Building the Kantorovich potential of six electrons on 12 sites of a square lattice

A finite lattice model has six electrons, at most one per site. The sites are A (3,0), B (4,0), C (0,1), D (1,1), E (2,1), F (3,1), G (4,1), H (1,2), J (2,2), K (4,2), L (2,3), M (3,3):

        A B
  C D E F G
    H J   K
      L M

The gate-screened pair energy 120(1/r − 1/√(r² + 4)) is rounded to w = 66, 36, 18, 14, 8, 7, 6, 4, 3, 3 at squared distances r² = 1, 2, 4, 5, 8, 9, 10, 13, 16, 17. The mean occupations are ρ = A 0.45, B 0.2, C 0.1, D 0.45, E 0.95, F 0.95, G 0.4, H 0.45, J 0.95, K 0.35, L 0.4, M 0.35. A plan is a mixture of configurations (lists of occupied sites) with these means, and V is the least mean repulsion of any plan. No quantum state with these occupations has less.

The pair energies are
   B C  D  E  F  G  H  J  K  L  M
A 66 6 14 36 66 36  8 14 14  6  7
B    3  6 14 36 66  4  8 18  4  6
C      66 18  7  3 36 14  3  8  4
D         66 18  7 66 36  6 14  8
E            66 18 36 66 14 18 14
F               66 14 36 36 14 18
G                   6 14 66  8 14
H                     66  7 36 14
J                        18 66 36
K                           14 36
L                              66

Given any potential u on the sites, call a configuration's repulsion minus its sum of u its net energy. If c is the lowest of the 924 net energies, averaging gives V ≥ c + Σ u_i ρ_i. Start from the Hartree potential Σ_{j≠i} w_ij ρ_j, rounded: u = A 158, B 126, C 93, D 171, E 216, F 200, G 160, H 172, J 203, K 125, L 151, M 124. The lowest is ACEGHL, with c = 279 − 158 − 93 − 216 − 160 − 172 − 151 = −671, so V ≥ −671 + 1059.55 = 388.55.

If every lowest configuration has at most k electrons in a set S, but ρ(S) > k, raising u on S by δ gains δ(ρ(S) − k), until a fuller configuration ties. Each step scans many sets for an S with a large gain. It lists the configurations that are lowest, then one that ties with them soonest and its present net energy.
1. S = DEFJ has ρ = 3.3 but gets 1 from ACEGHL. BEFHKL has 2 there, at 331 − 126 − 216 − 200 − 172 − 125 − 151 = −659, so δ = 12. Now u = (158, 126, 93, 183, 228, 212, 160, 172, 215, 125, 151, 124), c = −683, V ≥ 416.15.
2. S = EFJ has ρ = 2.85 but gets at most 2 from ACEGHL, BEFHKL. BDEFJM has 3 there, at 434 − 126 − 183 − 228 − 212 − 215 − 124 = −654, so δ = 29. Now u = (158, 126, 93, 183, 257, 241, 160, 172, 244, 125, 151, 124), c = −741, V ≥ 440.8.
3. S = AEFJ has ρ = 3.3 but gets at most 3 from BDEFJM, BEFHKL. ACEFJM has 4 there, at 408 − 158 − 93 − 257 − 241 − 244 − 124 = −709, so δ = 32. Now u = (190, 126, 93, 183, 289, 273, 160, 172, 276, 125, 151, 124), c = −837, V ≥ 450.4.
4. S = FGHKLM has ρ = 2.9 but gets 2 from ACEFJM, BDEFJM. AEFHJK has 3 there, at 497 − 190 − 289 − 273 − 172 − 276 − 125 = −828, so δ = 9. Now u = (190, 126, 93, 183, 289, 282, 169, 181, 276, 134, 160, 133), c = −855, V ≥ 458.5.
5. S = EFGL has ρ = 2.7 but gets 2 from ACEFJM, AEFHJK, BDEFJM. AEFHKL has 3 there, at 385 − 190 − 289 − 282 − 181 − 134 − 160 = −851, so δ = 4. Now u = (190, 126, 93, 183, 293, 286, 173, 181, 276, 134, 164, 133), c = −863, V ≥ 461.3.
6. S = ADFGHJLM has ρ = 4.4 but gets 4 from ACEFJM, AEFHJK, AEFHKL, BDEFJM, CEFGJL. ADEGJM has 5 there, at 386 − 190 − 183 − 293 − 173 − 276 − 133 = −862, so δ = 1. Now u = (191, 126, 93, 184, 293, 287, 174, 182, 277, 134, 165, 134), c = −867, V ≥ 461.7.
7. S = BGHJKLM has ρ = 3.1 but gets at most 3 from ACEFJM, ADEGJM, AEFHJK, AEFHJM, AEFHKL, BDEFJM, CEFGJL, DEFGJL. AEGHJM has 4 there, at 385 − 191 − 293 − 174 − 182 − 277 − 134 = −866, so δ = 1. Now u = (191, 127, 93, 184, 293, 287, 175, 183, 278, 135, 166, 135), c = −870, V ≥ 461.8.
8. S = FGKM has ρ = 2.05 but gets 2 from ADEGJM, AEFHJK, AEFHJM, AEFHKL, AEGHJM, BDEFJM, CEFGJL, DEFGJL. DEFGJM has 3 there, at 483 − 184 − 293 − 287 − 175 − 278 − 135 = −869, so δ = 1. Now u = (191, 127, 93, 184, 293, 288, 176, 183, 278, 136, 166, 136), c = −872, V ≥ 461.85.
9. S = JKLM has ρ = 2.05 but gets 2 from ADEGJM, AEFHJK, AEFHJM, AEFHKL, AEGHJM, BDEFJM, CEFGJL, DEFGJL, DEFGJM. ADFJKL has 3 there, at 372 − 191 − 184 − 288 − 278 − 136 − 166 = −871, so δ = 1. Now u = (191, 127, 93, 184, 293, 288, 176, 183, 279, 137, 167, 137), c = −874, V ≥ 461.9.
10. S = BFGHJKLM has ρ = 4.05 but gets at most 4 from ADEGJM, ADFJKL, AEFHJK, AEFHJM, AEFHKL, AEGHJM, BDEFJM, CEFGJL, DEFGJL, DEFGJM. BEFHJM has 5 there, at 434 − 127 − 293 − 288 − 183 − 279 − 137 = −873, so δ = 1. Now u = (191, 128, 93, 184, 293, 289, 177, 184, 280, 138, 168, 138), c = −878, V ≥ 461.95.

The lowest configurations can now be mixed into ρ, and such a plan attains the bound:
probability | configuration | repulsion | sum of u
0.25 | AEFHJK | 497 | 1375
0.2 | DEFGJL | 513 | 1391
0.15 | BDEFJM | 434 | 1312
0.1 | CEFGJL | 422 | 1300
0.05 | ADFJKL | 372 | 1250
0.05 | AEFHJM | 497 | 1375
0.05 | AEFHKL | 385 | 1263
0.05 | AEGHJM | 385 | 1263
0.05 | BEFHJM | 434 | 1312
0.05 | DEFGJM | 483 | 1361
Hence V = 0.25·497 + 0.2·513 + 0.15·434 + 0.1·422 + 0.05·372 + 0.05·497 + 0.05·385 + 0.05·385 + 0.05·434 + 0.05·483 = 461.95, which is 67.93 below the mean field, Σ_{i<j} w_ij ρ_i ρ_j = 529.88. Relative to that 67.93, the gap was 108% initially, 31% after step 2, 0.96% after step 5, 0.15% after step 8 and 0.074% after step 9.